Bounds on ground-state correlations in the t–J model on the zigzag ladder at n = 7/8

Spin-½ electrons move on an infinite one-dimensional lattice, and the operators c are projected so that no site is doubly occupied. The bonds are of two types:
  α (first neighbours): j–(j+1), with t = 1, J = 0.4
  β (second neighbours): j–(j+2), with t = 0.3, J = 0.04
Each site has four bonds.

  H = Σ_bonds [−t T_ij + J(S_i·S_j − (1/4) n_i n_j)],

with T_ij = Σ_σ (c†_iσ c_jσ + h.c.), n_i = n_i↑ + n_i↓ and S_i the spin at i. There are n = 7/8 electrons per site, and e is the ground-state energy per site. What can be proved about ⟨n_0 n_2⟩ and ⟨T_01⟩ and about other local means, in any ground state averaged over the translations and point symmetries of H?

Bounds and proved ranges are rounded outwards (lower ends down, upper ends up), and a tiny safety margin can shift even round values. Percentages and ratios come from the printed numbers.

Averaging also over spin rotations changes none of the means bounded here. The state's expectation values (moments) have the given density, and obey four more kinds of constraint. Minimizing and maximizing a mean over all symmetric moments that do so is a semidefinite program, whose dual certifies the range.

Positivity: ⟨O†O⟩ ≥ 0 for every O on one bond, and for all linear combinations of the following. Operators are taken from windows: those of radius 0 to 4, counted in bonds, around the sites 0 1 hold 2, 6, 10, 14 and 18 sites. The largest supplies c_i. That of radius 1 supplies S_i; n_i; c†_i c_j; c_i c_j; ñ_i c_j; S_i c_j; S_i S_j; S_i c_l; ñ_i c_l. Here a pair i, j is a bond; l is two bonds from i; ñ_i = n_i − 2/3. Adjoints and all spin components are included. Positivity is also imposed for all O on the sites 0 1 2 3 4. These involve 540 moments and give e ≥ −0.5080.

Energy: a ground state lies below every trial state. Uncorrelated sites, filled at random, have energy about −0.0842. A Fermi sea with one fixed spin direction on each site (hardly any net spin) gives e ≤ −0.2794. Matrix-product states of bond dimension 16, 40 and 100 give e ≤ −0.4918, −0.4931 and −0.4933. So the moments' energy is held below −0.4933.

Stationarity: ⟨[H, O]⟩ = 0 for every number-conserving O. A search among O of low degree gave eight independent equations with no new moments.

Stability: the state is a ground state of H − μN for some chemical potential μ, so ⟨O†[H − μN, O]⟩ ≥ 0. This is imposed for linear combinations of one-site operators from the window of radius 1. Since μ is unknown, they have to conserve N. For Hermitian O it is the sum rule ⟨[O, [H, O]]⟩ ≥ 0:
  O = n_0 gives 2⟨T_01⟩ + 0.6⟨T_02⟩ ≥ 0;
  O = Sᶻ_0 gives 0.5⟨T_01⟩ − (8/15)⟨S_0·S_1⟩ + 0.15⟨T_02⟩ − (4/75)⟨S_0·S_2⟩ ≥ 0.

The table has the proved ranges as constraints are added, and then as some are weakened again.
constraints | ⟨n_0 n_2⟩ | ⟨T_01⟩ | seconds
single bonds and energy | 0.7499 to 0.8751 | 0.0478 to 0.2501 | <0.1
positivity and energy | 0.7499 to 0.7664 | 0.2099 to 0.2501 | 3
+ stationarity | 0.7499 to 0.7649 | 0.2212 to 0.2438 | 3
+ stability | 0.7499 to 0.7649 | 0.2212 to 0.2438 | 3
all four, with the mean-field ceiling −0.2794 | 0.7499 to 0.8644 | 0.0053 to 0.2497 | 3
no energy ceiling | 0.7499 to 0.8751 | −0.0118 to 0.2498 | 2
no energy ceiling and no stability | 0.7499 to 0.8751 | −0.2497 to 0.2498 | 3
For ⟨n_0 n_2⟩, stationarity narrows the range by 9.1%. With no ceiling it is 8.3 times as wide. For ⟨T_01⟩, stationarity narrows the range by 44%. With no ceiling it is 12 times as wide, and there stability cuts 48% of the range.

With all constraints, the proved ranges are these, beside uncertified values.
mean | bonds apart | proved range | best trial state | mean field
⟨T_01⟩ | 1 | 0.2212 to 0.2438 | 0.2356 | 0.1218
⟨T_02⟩ | 1 | 0.115 to 0.174 | 0.134 | 0.113
⟨T_03⟩ | 2 | −0.202 to −0.069 | −0.113 | −0.196
⟨T_04⟩ | 2 | −0.187 to 0.037 | −0.074 | 0.080
⟨T_05⟩ | 3 | −0.099 to 0.236 | 0.051 | 0.059
⟨S_0·S_1⟩ | 1 | −0.367 to −0.308 | −0.344 | −0.094
⟨S_0·S_2⟩ | 1 | −0.029 to 0.119 | 0.070 | −0.094
⟨S_0·S_4⟩ | 2 | −0.247 to 0.111 | −0.009 | −0.095
⟨S_0·S_3⟩ | 2 | −0.167 to 0.087 | −0.033 | 0.189
⟨S_0·S_5⟩ | 3 | −0.389 to 0.250 | 0.014 | −0.095
⟨n_0 n_2⟩ | 1 | 0.7499 to 0.7649 | 0.7537 | 0.7530
⟨n_0 n_1⟩ | 1 | 0.7499 to 0.7600 | 0.7517 | 0.7508
⟨n_0 n_3⟩ | 2 | 0.749 to 0.774 | 0.757 | 0.756
⟨n_0 n_4⟩ | 2 | 0.749 to 0.787 | 0.759 | 0.759
⟨n_0 n_5⟩ | 3 | 0.717 to 0.813 | 0.762 | 0.762

The sign of the spin correlation is antiferromagnetic for ⟨S_0·S_1⟩, and left open for ⟨S_0·S_2⟩, ⟨S_0·S_4⟩, ⟨S_0·S_3⟩ and ⟨S_0·S_5⟩. The ranges prove, for instance, ⟨T_01⟩ > ⟨T_02⟩ and ⟨S_0·S_2⟩ > ⟨S_0·S_1⟩. They exclude the mean-field value of ⟨T_01⟩, ⟨T_02⟩, ⟨T_04⟩, ⟨S_0·S_1⟩, ⟨S_0·S_2⟩ and ⟨S_0·S_3⟩. The energy itself is known to 3.6% of the 0.4091 gained over the uncorrelated sites: −0.5080 ≤ e ≤ −0.4933.